Which solvable potential comes closest to a Coulomb-plus-square-root potential for strangeonium?

In the continuum in three dimensions, H = −2∇² + V(r), in GeV and GeV⁻¹, for two quarks of mass 0.5, with V(r) = −0.35/r + 0.7√r. With n radial nodes, bound the levels (n = 0, ℓ = 1), (n = 1, ℓ = 0), (n = 0, ℓ = 2) and (n = 2, ℓ = 0) by pointwise comparison with solvable potentials. Errors, in brackets, are relative to the kinetic energy.

Bounds are rounded outwards (lower ones down, upper ones up). Errors and the gap come from the printed numbers.

Let U be V plus the centrifugal term. If U − W ≥ c everywhere, min–max puts each level above c plus W's level, and U − W ≤ c puts it below. Each c is proved in interval arithmetic, for rounded parameters. Only some of the forms tried are listed. On each side the last is the best, leaving aside any that barely improves on a simpler one. Errors are measured from the middle of the node count's interval.

For n = 0, ℓ = 1, U = −0.35/r + 0.7√r + 4/r², and a validated node count gives 1.9087 < E < 1.9088, with a kinetic energy near 0.429.
- The Coulomb form, W = 2[s(s − 1)/r² − b/r], has the level 2[−b²/(2n + 2s)²]. With s = 2 and b = 1.81: W = 4/r² − 3.62/r and U − W ≥ 2.2114, tightest at r ≈ 4.4. Adding 2[−(1.81/4)²] ≈ −0.4095 gives E ≥ 1.801 (25%).
- The Pöschl–Teller form, W = 2[α²s(s − 1)/sinh²(αr) − α²b(b + 1) sech²(αr)], has the level 2[−α²(b − s − 2n)²] if b > s + 2n. With α = 0.14, s = 1.75 and b = 5.53: W = 0.05145/sinh²(0.14r) − 1.41554728 sech²(0.14r) and U − W ≥ 2.4568, tightest at r ≈ 2.8 and 6.8. Adding 2[−(0.14·3.78)²] ≈ −0.5601 gives E ≥ 1.896 (3.0%).
- From below, the search found no gain from moving s away from 2 in the Coulomb form.
- The oscillator form, W = 2[s(s − 1)/r² + b²r²], has the level 2[b(4n + 2s + 1)]. With s = 2 and b = 0.0865: W = 4/r² + 0.0149645r² and U − W ≤ 1.1255, tightest at r ≈ 5.4. Adding 2[0.0865·5] ≈ 0.8650 gives E ≤ 1.991 (19%).
- The trigonometric Rosen–Morse form, W = 2[s(s − 1)α²/sin²(αr) − bα cot(αr)], has the level 2[−b²/(2n + 2s)² + α²(n + s)²] inside a wall at π/α. With α = 0.18, s = 2.52 and b = 2.08: W = 0.24820992/sin²(0.18r) − 0.7488 cot(0.18r) and U − W ≤ 1.8505, tightest at r ≈ 3.0 and 6.9. Adding 2[0.4536² − (2.08/5.04)²] ≈ 0.0709 gives E ≤ 1.922 (3.1%).
- From above, the search found no gain from moving s away from 2 in the oscillator form.
The gap is 6.1%. This is how far the two best curves lie from U:
r | 1.9 | 3.2 | 4.9 | 7.1 | 9.5
probability inside r | 2% | 15% | 49% | 85% | 98%
Pöschl–Teller, below | 0.0416 | 0.0023 | 0.0079 | 0.0006 | 0.0375
trigonometric Rosen–Morse, above | 0.0652 | 0.0008 | 0.0058 | 0.0003 | 0.0435

For n = 1, ℓ = 0, U = −0.35/r + 0.7√r, and a validated node count gives 2.1188 < E < 2.1189, with a kinetic energy near 0.475.
- Coulomb, with s = 1 and b = 1.8: W = −3.6/r and U − W ≥ 2.2069, tightest at r ≈ 4.4. Adding 2[−(1.8/4)²] ≈ −0.4050 gives E ≥ 1.801 (67%).
- Pöschl–Teller, with α = 0.17, s = 0.81 and b = 5: W = −0.00889542/sinh²(0.17r) − 1.734 sech²(0.17r) and U − W ≥ 2.3394, tightest at r ≈ 1.0 and 7.6. Adding 2[−(0.17·2.19)²] ≈ −0.2772 gives E ≥ 2.062 (12%).
- Oscillator, with s = 1 and b = 0.0699: W = 0.00977202r² and U − W ≤ 1.3234, tightest at r ≈ 7.1. Adding 2[0.0699·7] ≈ 0.9786 gives E ≤ 2.302 (39%).
- Trigonometric Rosen–Morse, with α = 0.21, s = 1.44 and b = 1.37: W = 0.05588352/sin²(0.21r) − 0.5754 cot(0.21r) and U − W ≤ 1.817, tightest at r ≈ 1.3 and 8.2. Adding 2[0.5124² − (1.37/4.88)²] ≈ 0.3675 gives E ≤ 2.185 (14%).

For n = 0, ℓ = 2, U = −0.35/r + 0.7√r + 12/r², and a validated node count gives 2.23922 < E < 2.23923, with a kinetic energy near 0.482.
- Coulomb, with s = 3 and b = 2.89: W = 12/r² − 5.78/r and U − W ≥ 2.6187, tightest at r ≈ 6.2. Adding 2[−(2.89/6)²] ≈ −0.4640 gives E ≥ 2.154 (18%).
- Pöschl–Teller, with α = 0.1, s = 2.65 and b = 8.41: W = 0.08745/sinh²(0.1r) − 1.582762 sech²(0.1r) and U − W ≥ 2.89684, tightest at r ≈ 4.4 and 8.8. Adding 2[−(0.1·5.76)²] ≈ −0.66355 gives E ≥ 2.2332 (1.3%).
- Oscillator, with s = 3 and b = 0.0701: W = 12/r² + 0.00982802r² and U − W ≤ 1.3206, tightest at r ≈ 7.1. Adding 2[0.0701·7] ≈ 0.9814 gives E ≤ 2.302 (13%).
- Trigonometric Rosen–Morse, with α = 0.13, s = 3.78 and b = 3.38: W = 0.35518392/sin²(0.13r) − 0.8788 cot(0.13r) and U − W ≤ 2.16273, tightest at r ≈ 8.8. Adding 2[0.4914² − (3.38/7.56)²] ≈ 0.08317 gives E ≤ 2.2459 (1.4%).

For n = 2, ℓ = 0, U = −0.35/r + 0.7√r, and a validated node count gives 2.5721 < E < 2.5722, with a kinetic energy near 0.553.
- Pöschl–Teller, with α = 0.12, s = 0.76 and b = 8.15: W = −0.00525312/sinh²(0.12r) − 2.147688 sech²(0.12r) and U − W ≥ 2.8252, tightest at r ≈ 1.1 and 11. Adding 2[−(0.12·3.39)²] ≈ −0.3310 gives E ≥ 2.494 (14%).
- Oscillator, with s = 1 and b = 0.0522: W = 0.00544968r² and U − W ≤ 1.6345, tightest at r ≈ 10. Adding 2[0.0522·11] ≈ 1.1484 gives E ≤ 2.783 (38%).
- Trigonometric Rosen–Morse, with α = 0.15, s = 1.77 and b = 2.12: W = 0.0613305/sin²(0.15r) − 0.636 cot(0.15r) and U − W ≤ 2.1828, tightest at r ≈ 1.7 and 12. Adding 2[0.5655² − (2.12/7.54)²] ≈ 0.4815 gives E ≤ 2.665 (17%).

By these comparisons, the step from (n = 0, ℓ = 1) up to (n = 1, ℓ = 0) is between 0.14 and 0.29, which proves their order.